Quenched free energy of a disordered copolymer at an interface

A directed polymer runs through four layers, and at each step stays, with weight x, or moves to an adjacent one. The new monomer gains the weight u in the first two layers or v in the last two. Steps are independently of type A with (u, v) = (1, 5) or B with (u, v) = (5, 1), with probabilities 4/5 and 1/5, and x = 4 throughout. Bound γ = lim ⟨ln Z⟩/N = −βf per step.

Bounds are rounded outwards (lower ones down, upper ones up), as are the least and greatest ratios below. Gaps come from the printed numbers.

The state is the layer. From the old state (row) to the new (column), the transfer matrices are A = [4 1 0 0; 1 4 5 0; 0 1 20 5; 0 0 5 20] and B = [20 5 0 0; 5 20 1 0; 0 5 4 1; 0 0 1 4].

By Jensen, averaging Z itself bounds γ from above: (4/5)A + (1/5)B = [36 9 0 0; 9 36 21 0; 0 9 84 21; 0 0 21 84]/5 has top eigenvalue 21.2817, so γ ≤ 3.0579. Multiplying each type's matrix by some c > 0 only adds ⟨ln c⟩ to γ, but can improve this annealed bound (Morita). Annealing shifts the types' frequencies to 0.942 and 0.058, and c = (2, 5) counters that. It gives [132 33 0 0; 33 132 45 0; 0 33 180 45; 0 0 45 180]/5, with eigenvalue 46.7747, and subtracting (4/5) ln 2 + (1/5) ln 5 leaves γ ≤ 2.9690. Such weights on runs of 2, 3 and 4 steps give 2.9577, 2.95589 and 2.95540. From below, ln Z is convex in the entries' logarithms, so each entry may be replaced by its geometric mean: [5.51892 1.37973 0 0; 1.37973 5.51892 3.62390 0; 0 1.37973 14.4956 3.62390; 0 0 3.62390 14.4956] has eigenvalue 18.3224, and γ ≥ 2.9081.

End the product of matrices with the column e = (1, 1, 4, 3), which doesn't change γ. A step M after the k steps W multiplies Z by a weighted mean of the ratios of WMe's components to We's, whatever came earlier. So the mean logarithms of the least and greatest ratio bound γ.
k = 0: Ae = (5, 25, 96, 80): 5 to 80/3; Be = (25, 29, 24, 16): 16/3 to 29. So (4/5) ln 5 + (1/5) ln(16/3) ≤ γ ≤ (4/5) ln(80/3) + (1/5) ln 29, or 1.622 ≤ γ ≤ 3.301.
k = 1: AAe = (45, 585, 2345, 2080): 9 to 26; ABe = (129, 261, 589, 440): 11/2 to 129/5; BAe = (225, 621, 589, 416): 9 to 26; BBe = (645, 729, 257, 88): 11/2 to 129/5. So (4/5) ln 9 + (1/5) ln(11/2) ≤ γ ≤ (4/5) ln 26 + (1/5) ln(129/5), or 2.098 ≤ γ ≤ 3.257.
k = 2: AAAe = (765, 14110, 57885, 53325): 17 to 25.638; AABe = (777, 4118, 14241, 11745): 5.646 to 259/15; ABAe = (1521, 5654, 14481, 11265): 507/43 to 2253/88; ABBe = (3309, 4846, 6309, 3045): 609/88 to 1103/43; BAAe = (3825, 14270, 14385, 10665): 17 to 25.638; BABe = (3885, 6454, 4101, 2349): 5.646 to 259/15; BBAe = (7605, 14134, 5877, 2253): 507/43 to 2253/88; BBBe = (16545, 18062, 4761, 609): 609/88 to 1103/43. The unrounded ratios give 2.562 ≤ γ ≤ 3.181.
k = 3: AAAAe = (17170, 346630, 1438435, 1355925): 202/9 to 25.428; AAABe = (7226, 88454, 347663, 306105): 5.740 to 9.446; AABAe = (11738, 96542, 351599, 297705): 15.106 to 25.348; AABBe = (18082, 54238, 146251, 92445): 7.871 to 23.272; ABAAe = (29570, 132830, 355295, 285225): 19.441 to 25.320; ABABe = (21994, 50206, 100219, 67485): 5.990 to 14.461; ABBAe = (44554, 93526, 142939, 74445): 13.464 to 709/29; ABBBe = (84242, 112598, 116327, 35985): 11.817 to 25.459; BAAAe = (85850, 343910, 355415, 271185): 202/9 to 25.428; BAABe = (36130, 100486, 89299, 61221): 5.740 to 9.446; BABAe = (58690, 135166, 97459, 59541): 15.106 to 25.348; BABBe = (90410, 119774, 52511, 18489): 7.871 to 23.272; BBAAe = (147850, 318910, 139555, 57045): 19.441 to 25.320; BBABe = (109970, 152606, 51023, 13497): 5.990 to 14.461; BBBAe = (222770, 326582, 96431, 14889): 13.464 to 709/29; BBBBe = (421210, 448726, 109963, 7197): 11.817 to 25.459. The unrounded ratios give 2.770 ≤ γ ≤ 3.086.

Gaps are relative to the plain annealed bound's excess over the last row's midpoint, 0.103.
k | sequences | γ ≥ | γ ≤ | gap | time
3 | 16 | 2.770 | 3.086 | 307% | <0.01 s
4 | 32 | 2.857 | 3.030 | 168% | <0.01 s
5 | 64 | 2.901 | 2.998 | 94% | <0.01 s
6 | 128 | 2.924 | 2.981 | 55% | <0.01 s
7 | 256 | 2.937 | 2.971 | 33% | <0.01 s
8 | 512 | 2.944 | 2.965 | 20% | <0.01 s
10 | 2,048 | 2.9513 | 2.9587 | 7.2% | 0.02 s
12 | 8,192 | 2.9537 | 2.9566 | 2.8% | 0.04 s
14 | 32,768 | 2.9545 | 2.9558 | 1.3% | 0.2 s
16 | 131,072 | 2.95492 | 2.95538 | 0.45% | 0.7 s
18 | 524,288 | 2.95506 | 2.95525 | 0.18% | 3 s

The periodic chain AABAA grows at 2.9286 per step, below γ. Long pure stretches, with eigenvalues 25.1200 and 25.1200, give 3.2237, above γ.